A strict-correlation bound on the ground state of four electrons hopping on 9 sites of a triangular lattice

A finite lattice model has four spin-½ electrons, at most two per site. Along two unit vectors at 60°, the sites are A (1,0), B (3,0), C (0,1), D (1,1), E (2,1), F (3,1), G (0,2), H (1,2), J (2,2):

   A   B
  C D E F
   G H J

The Coulomb pair energy 60/r is rounded to w = 60, 35, 30, 23, 20 at squared distances r² = 1, 3, 4, 7, 9. A pair on one site has w = 180. A trap 6r² around D gives the rounded site energies v = A 6, B 18, C 6, D 0, E 6, F 24, G 6, H 6, J 18. With n_i counting the particles on site i, the Hamiltonian is Ĥ = T + Σ v_i n_i + W, where W is the total repulsion and T hops with amplitude −t = −15 along the bonds AC, AD, BE, BF, CD, CG, DE, DG, DH, EF, EH, EJ, FJ, GH, HJ. E₀ is its lowest eigenvalue.

Bounds are rounded outwards (lower ones down, upper ones up). Gaps come from the printed numbers.

The pair energies are
    A   B   C   D   E   F   G   H   J
A 180  30  60  60  35  23  35  30  23
B     180  23  35  60  60  23  30  35
C         180  60  30  20  60  35  23
D             180  60  30  60  60  35
E                 180  60  35  60  60
F                     180  23  35  60
G                         180  60  30
H                             180  60
J                                 180

Upper bounds. Without hopping, the best configuration (list of occupied sites) is ABGJ, with repulsion 30 + 35 + 23 + 23 + 35 + 30 = 176 and site energy 48, so E₀ ≤ 224. A trial vector from diagonalizing 1296 states of least |S_z| gives E₀ ≤ 126.53, with ⟨n⟩ = A 0.56, B 0.50, C 0.51, D 0.34, E 0.37, F 0.44, G 0.51, H 0.29, J 0.48. Gaps are relative to the 97.47 that hopping gains.

Lower bounds. For any potential u, Ĥ = (T + Σ (v_i + u_i) n_i) + (W − Σ u_i n_i). The first part describes free fermions, and is at least the sum of its lowest filled levels, which are rounded down here. The second is classical, and is at least its minimum over the 414 configurations.
1. Take u = 0. The filled levels sum to −2·48.15 − 2·23.62 = −143.54. The classical minimum is 176, at ABGJ. So E₀ ≥ 32.46 (gap 97%).
2. Take u = −v, which leaves bare hopping. The filled levels sum to −2·54.59 − 2·34.55 = −178.28. The classical minimum is 176 + 48 = 224, at ABGJ. So E₀ ≥ 45.72 (gap 83%).
3. Take the mean field of the trial occupations, Σ_{j≠i} w_ij ⟨n_j⟩ + 90⟨n_i⟩, rounded and shifted: u = (6, 0, 12, 42, 38, 5, 12, 22, 8). The filled levels sum to −2·25.49 − 2·10.00 = −70.98. The classical minimum is 211 − 62 = 149, at BCDJ. So E₀ ≥ 78.02 (gap 50%).
4. Maximize over u, which is Kohn–Sham theory with the strictly correlated functional, and round: u = (4, 0, 13, 41, 41, 2, 15, 35, 8). The filled levels sum to −2·23.47 − 2·10.11 = −67.16. The classical minimum is 176 − 27 = 149, at ABGJ (tied with ACFH, AEFG, BCDJ, BCEH, CDFH and CEFH). So E₀ ≥ 81.84 (gap 46%).

Before u is rounded, mixtures of the free ground states and of the classical minima share one density, A 0.56, B 0.44, C 0.62, D 0.39, E 0.40, F 0.56, G 0.38, H 0.23, J 0.42 (uncertified). The determinant of the filled levels is itself a trial state, with energy at most 162.7. The gap of 44.69 has two sources: the trial vector lies 18.66 above step 4's sum of levels and 26.03 above its classical minimum. Eight of the vector's likeliest configurations are
configuration | repulsion W | Σu | W − Σu above its minimum | probability
ABGJ | 30 + 35 + 23 + 23 + 35 + 30 = 176 | 27 | 0 | 0.054
AEFG | 35 + 23 + 35 + 60 + 35 + 23 = 211 | 62 | 0 | 0.033
BCGJ | 23 + 23 + 35 + 60 + 23 + 30 = 194 | 36 | 9 | 0.032
BCDJ | 23 + 35 + 35 + 60 + 23 + 35 = 211 | 62 | 0 | 0.031
AFGJ | 23 + 35 + 23 + 23 + 60 + 30 = 194 | 29 | 16 | 0.029
AEGJ | 35 + 35 + 23 + 35 + 60 + 30 = 218 | 68 | 1 | 0.028
ABCJ | 30 + 60 + 23 + 23 + 35 + 23 = 194 | 25 | 20 | 0.027
ABEG | 30 + 35 + 35 + 60 + 23 + 35 = 218 | 60 | 9 | 0.025

Changing the hopping, with u optimized anew and each gap relative to that hopping's gain:
t | E₀ ≥, with u = 0 | E₀ ≥, best u | E₀ ≤ | gap
1 | 183.8 | 222.094 | 223.585 | 359%
3 | 166.9 | 209.27 | 219.87 | 257%
10 | 90.5 | 137.88 | 174.18 | 73%
15 | 32.4 | 81.84 | 126.53 | 46%
30 | −144.4 | −92.21 | −34.78 | 22%
100 | −975.2 | −918.31 | −849.00 | 6.5%